Is there a gap in a qubit chain with the move 010 ↔ 100?

Each site of an infinite chain has the states |0⟩, |1⟩, and H = Σhᵢ, where hᵢ acts on 3 consecutive sites as 2P₁ + (1/2)P₂, with orthogonal projectors on
P₁: 2|010⟩ − |100⟩
P₂: |001⟩
Bound Δ, the infimum of the positive spectrum over all finite defects and domain walls between zero-energy states.

All bounds are rounded outwards (lower ones down, upper ones up). The percentage width comes from the printed bounds, as does the percentage after “at least”, which is rounded down.

The moves conserve the count N(1). Up to period 3, the repeating patterns on which no term acts are 0, 1 and 011.

Upper bounds. H maps a finite defect in such patterns only to other shapes and positions of it, and any positive level among these is at least Δ (z is the Bloch phase per step, tried at ±1). A search of hundreds of defects for low levels gave these examples:
- …000 1 000… only hops, in steps of 1. On it 10H = 25 − 8z − 8z⁻¹. At z = 1 this is 9/10.
- …000 111… cannot move. On it H = 1/2.
- …111 00 111… and …111 010 111… form a closed class, which stays in place. On it 10H = [[9,−8], [−8,16]]. Here the lowest level is (25 − √305)/20 ≤ 0.3768.
- …111 000… reaches more than 1000 shapes. Keeping 3, 10, 40, 200, 1000 of them, always adding the narrowest neighbour (widths up to 3, 5, 7, 10, 12), and minimizing ⟨H²⟩/⟨H⟩, which ignores zero modes, gives Δ ≤ 0.452, 0.0576, 0.02150, 0.0207312, 0.0207291.

On 4 sites, h₁+h₂ splits the strings on which it acts into connected classes:
0001 (and 1 more with this spectrum): 1/2
0010 0100 1000: [[21,−8,0], [−8,20,−8], [0,−8,4]]/10, characteristic polynomial 50x³ − 225x² + 228x − 4, eigenvalues 0.0179, 1.50, 2.98
0101 1001: [[16,−8], [−8,9]]/10, characteristic polynomial 10x² − 25x + 8, eigenvalues (25 − √305)/20, (25 + √305)/20
1010 1100: [[8,−4], [−4,2]]/5, eigenvalues 0, 2

On 5 sites, h₁+h₂+h₃ has these classes:
00001 (and 3 more with this spectrum): 1/2
00010 00100 01000 10000: [[21,−8,0,0], [−8,25,−8,0], [0,−8,20,−8], [0,0,−8,4]]/10, characteristic polynomial 100x⁴ − 700x³ + 1517x² − 1020x + 20, eigenvalues 0.0202, 1.28, 2.23, 3.47
00101 01001 10001: [[21,−8,0], [−8,25,−8], [0,−8,9]]/10, eigenvalues 1/2, 17/10, 33/10
01010 01100 10010 10100 11000: [[32,−8,−8,0,0], [−8,4,0,0,0], [−8,0,25,−8,0], [0,0,−8,20,−8], [0,0,0,−8,4]]/10, characteristic polynomial 1250x⁵ − 10625x⁴ + 28950x³ − 26700x² + 4168x − 64, eigenvalues 0.0172, 0.172, 1.56, 2.79, …
01011 10011 (and 1 more with this spectrum): [[16,−8], [−8,9]]/10, characteristic polynomial 10x² − 25x + 8, eigenvalues (25 − √305)/20, (25 + √305)/20
11010 11100: [[8,−4], [−4,2]]/5, eigenvalues 0, 2

Lower bounds. Let εₘ be the least nonzero level of m consecutive terms with open ends. Terms more than 2 apart commute, so their products are ≥ 0, and ‖h‖ ≤ 2. Squaring the block and adding its translates, as Knabe did, then gives Δ ≥ (mεₘ − 2² × 2)/(m − 2), which no length below makes positive. More flexibly, a semidefinite program makes Σᵢⱼhᵢhⱼ/(m − |i − j|) − γΣhᵢ/m + Y⊗1 − 1⊗Y ≥ 0 on the block, where Y acts on the excited states of m − 1 terms, within each class of strings that they connect. Over all translates Y cancels and only distant products are missing, so H² ≥ γH and Δ ≥ γ.
m | largest matrix | εₘ ≥ | in the class of | unknowns in Y | γ | seconds
3 | 5 | 0.0172 | 01010 | 12 | fails (≈ −1.5) | 0.03
4 | 9 | 0.0172 | 101010 | 42 | fails (≈ −0.11) | 0.04
5 | 14 | 0.0172 | 1101010 | 127 | 0.0154 | 0.2
6 | 28 | 0.0172 | 01101010 | 399 | 0.02055 | 0.5
7 | 48 | 0.0172 | 011101010 | 1250 | 0.020714 | 2
8 | 90 | 0.0172 | 0111101010 | 4105 | 0.0207284 | 15
9 | 165 | 0.0172 | 01101101010 | – | not run | 0.2

What mattered at m = 7. Each version of that inequality is limited by a worst block state (uncertified), whose products at distance 0, 1, … add up to about the best γ, in units of its energy. With Y = 0 it has ≈0, ≈0, ≈0, ≈0, 48, 2, 50% of its energy on successive terms (averaged over degenerate states), whereas Y forces equal shares.
version | % of its energy in the leading parts of h | products by distance | γ
Y = 0 | P₁: 100, the rest: <1 | 2.000, −0.088, −2.455, ≈0, ≈0, ≈0, ≈0 | none
no products beyond distance 2 | P₁: 57, P₂: 43 | 1.358, −0.822, −0.641 | none
full | P₂: 66, P₁: 34 | 1.0135, −1.1177, 0.1216, 0.0022, 0.0011, ≈0, ≈0 | 0.020714

So 0.0207284 ≤ Δ ≤ 0.0207291, a width of 0.0034% of the upper bound. The level ε₉ ≤ 0.0173, with ≈0, ≈0, ≈0, ≈0, ≈0, ≈0, <1, 80, 20% of its energy on successive terms (averaged over its degenerate states), lies at least 16% below Δ: the ends put it inside the bulk gap.